Rydberg blockade on a 22-site patch of the square lattice, at detuning Δ = 2

22 atoms sit on a square grid of spacing 1 (dots are empty):
  .  1  2  3  .
  4  5  6  7  8
  9 10 11 12 13
 14 15 16 17 18
  . 19 20 21 22
A radius of 1.6 blockades 63 pairs. No such pair may be doubly excited. In units of half the Rabi frequency, H = −Σ σˣᵢ − Δk on the allowed configurations, where k counts excited atoms and Δ = 2. Bound the lowest energy E₀.

Bounds, including those on Hψ/ψ, ⟨k⟩ and the cliques' levels, are rounded outwards (lower ones down, upper ones up). Widths come from the printed bounds.

Keeping the blockade only inside the cliques {1,4,5}, {2,3,6}, {7,8,12,13}, {9,10,14}, {11}, {15,16,19,20}, {17,18,21,22} enlarges the space, which can only lower the energy. Each clique is then a superatom whose drive grows as √size, with lowest level −(2 + √(4 + 4×4))/2 > −3.237, −(2 + √(4 + 4×3))/2 = −3 and −(2 + √(4 + 4×1))/2 > −2.415, so E₀ ≥ −3×3.237 − 3×3 − 2.415 = −21.126.

Off-diagonal elements are ≤ 0, so E₀ ≥ min Hψ/ψ for any ψ > 0 (Barta). The N(k) configurations with k excitations leave at most F(k) atoms free to be excited. Take ψ = 0.96ᵏ. Then Hψ/ψ (last column) is lowest for an excited set that leaves the most free:
k | N | such a set | its free atoms | F | −k/0.96 − 2k − 0.96F ≥
0 | 1 | {} | {1…22} | 22 | −21.12
1 | 22 | {22} | {1…16,19,20} | 18 | −20.33
2 | 168 | {1,3} | {9…22} | 14 | −19.53
3 | 555 | {3,13,22} | {1,4,5,9,10,11,14,15,16,19,20} | 11 | −19.69
4 | 804 | {1,3,13,22} | {9,10,11,14,15,16,19,20} | 8 | −19.85
5 | 472 | {1,3,9,11,13} | {19,20,21,22} | 4 | −19.05
6 | 106 | {1,3,9,11,13,19} | {21,22} | 2 | −20.17
7 | 8 | {1,3,9,11,13,19,21} | {} | 0 | −21.3
So this ψ gives E₀ ≥ −21.30. From above, ψ = 2.6ᵏ weights the rows by N×6.76ᵏ, mostly k = 4 (7.1%), k = 5 (28.0%), k = 6 (42.5%) and k = 7 (21.7%). The unrounded weights give ⟨k⟩ ≥ 5.772, so E₀ ≤ −(2 + 2/2.6)⟨k⟩ ≤ −15.98.

Now let ψ be any function of k. Barta gives E₀ ≥ −19.76 if every ratio r(k) = ψ(k+1)/ψ(k) has F(k)r(k) ≤ 19.76 − 2k − k/r(k−1). Rounding each down:
  r(0) = 19.76/22 → 0.898
  r(1) = (19.76 − 2 − 1/0.898)/18 → 0.924
  r(2) = (19.76 − 4 − 2/0.924)/14 → 0.971
  r(3) = (19.76 − 6 − 3/0.971)/11 → 0.97
  r(4) = (19.76 − 8 − 4/0.97)/8 → 0.954
  r(5) = (19.76 − 10 − 5/0.954)/4 → 1.129
  r(6) = (19.76 − 12 − 6/1.129)/2 → 1.222
and finally 19.76 − 14 − 7/1.222 ≈ 0.032 ≥ 0. This is a tridiagonal eigenproblem with squared off-diagonals (k+1)F(k) = 22, 36, 42, 44, 40, 24, 14. Rayleigh's upper bound replaces F(k) by its mean (k+1)N(k+1)/N(k), giving 22, 2²×168/22 ≈ 30.5, 3²×555/168 ≈ 29.7, 4²×804/555 ≈ 23.2, 5²×472/804 ≈ 14.7, 6²×106/472 ≈ 8.08, 7²×8/106 ≈ 3.70.

Or each excited atom brings its own factor:
atoms | neighbours | factor | true occupation ≈
22 | 22: {17,18,21} | 1 | 0.76
1, 4 | 1: {2,4,5,6} | 1.21 | 0.40
3, 14 | 3: {2,6,7,8} | 1.26 | 0.56
8, 19 | 8: {3,7,12,13} | 1.19 | 0.11
2, 9 | 2: {1,3,5,6,7} | 1.13 | 0.23
13, 20 | 13: {7,8,12,17,18} | 1.19 | 0.69
18, 21 | 18: {12,13,17,21,22} | 1 | 0.03
5 | 5: {1,2,4,6,9,10,11} | 0.44 | 0.002
7, 15 | 7: {2,3,6,8,11,12,13} | 0.29 | 0.0004
6, 10 | 6: {1,2,3,5,7,10,11,12} | 0.45 | 0.003
11 | 11: {5,6,7,10,12,15,16,17} | 1.59 | 0.81
12, 16 | 12: {6,7,8,11,13,16,17,18} | 0.47 | 0.005
17 | 17: {11,12,13,16,18,20,21,22} | 0.41 | 0.0001
Of the 2136 configurations, none is worse than the first of these three:
  {3,5,13,14,16,22} excited, none free: −12 − 2/1.26 − 1/0.44 − 1/1.19 − 1/0.47 − 1/1 ≥ −19.829
  none excited, all free: −2×1.21 − 2×1.13 − 2×1.26 − 0.44 − 2×0.45 − 2×0.29 − 4×1.19 − 1.59 − 2×0.47 − 0.41 − 3×1 ≥ −19.820
  {1,3,9,11,13,20,22} excited, none free: −14 − 1/1.21 − 1/1.26 − 1/1.13 − 1/1.59 − 2/1.19 − 1/1 ≥ −19.815
So E₀ ≥ −19.829, against −21.30 with one factor.

Barta's and Rayleigh's bounds, each optimized separately, with parameters counted after symmetry and widths relative to the 3.6647 that driving provably gains below −14:
  ψ(k), from the two tridiagonal eigenvalues (7 parameters): [−19.7542, −16.1913], 97.2%
  a factor per excited atom (13 parameters, 0.1 s): [−19.8148, −17.5263], 62%
  × a function of k (19 parameters, 0.1 s): [−18.9371, −17.5327], 38%
  × a factor per free atom (31 parameters, 0.4 s): [−18.0707, −17.6261], 12%
  × pair factors at distance 2 in the blockade graph (68 parameters, 0.9 s): [−17.9505, −17.6345], 8.6%
  eigenvector (all 2136 configurations): [−17.6648, −17.6647]

Elsewhere ψ(k) gives [−4.57, −4.21] at Δ = −4, [−11.53, −9.25] at Δ = 0 and [−140.70, −140.18] at Δ = 20. For large Δ the ends approach −7Δ − 14/Δ and −7Δ − 3.70/Δ.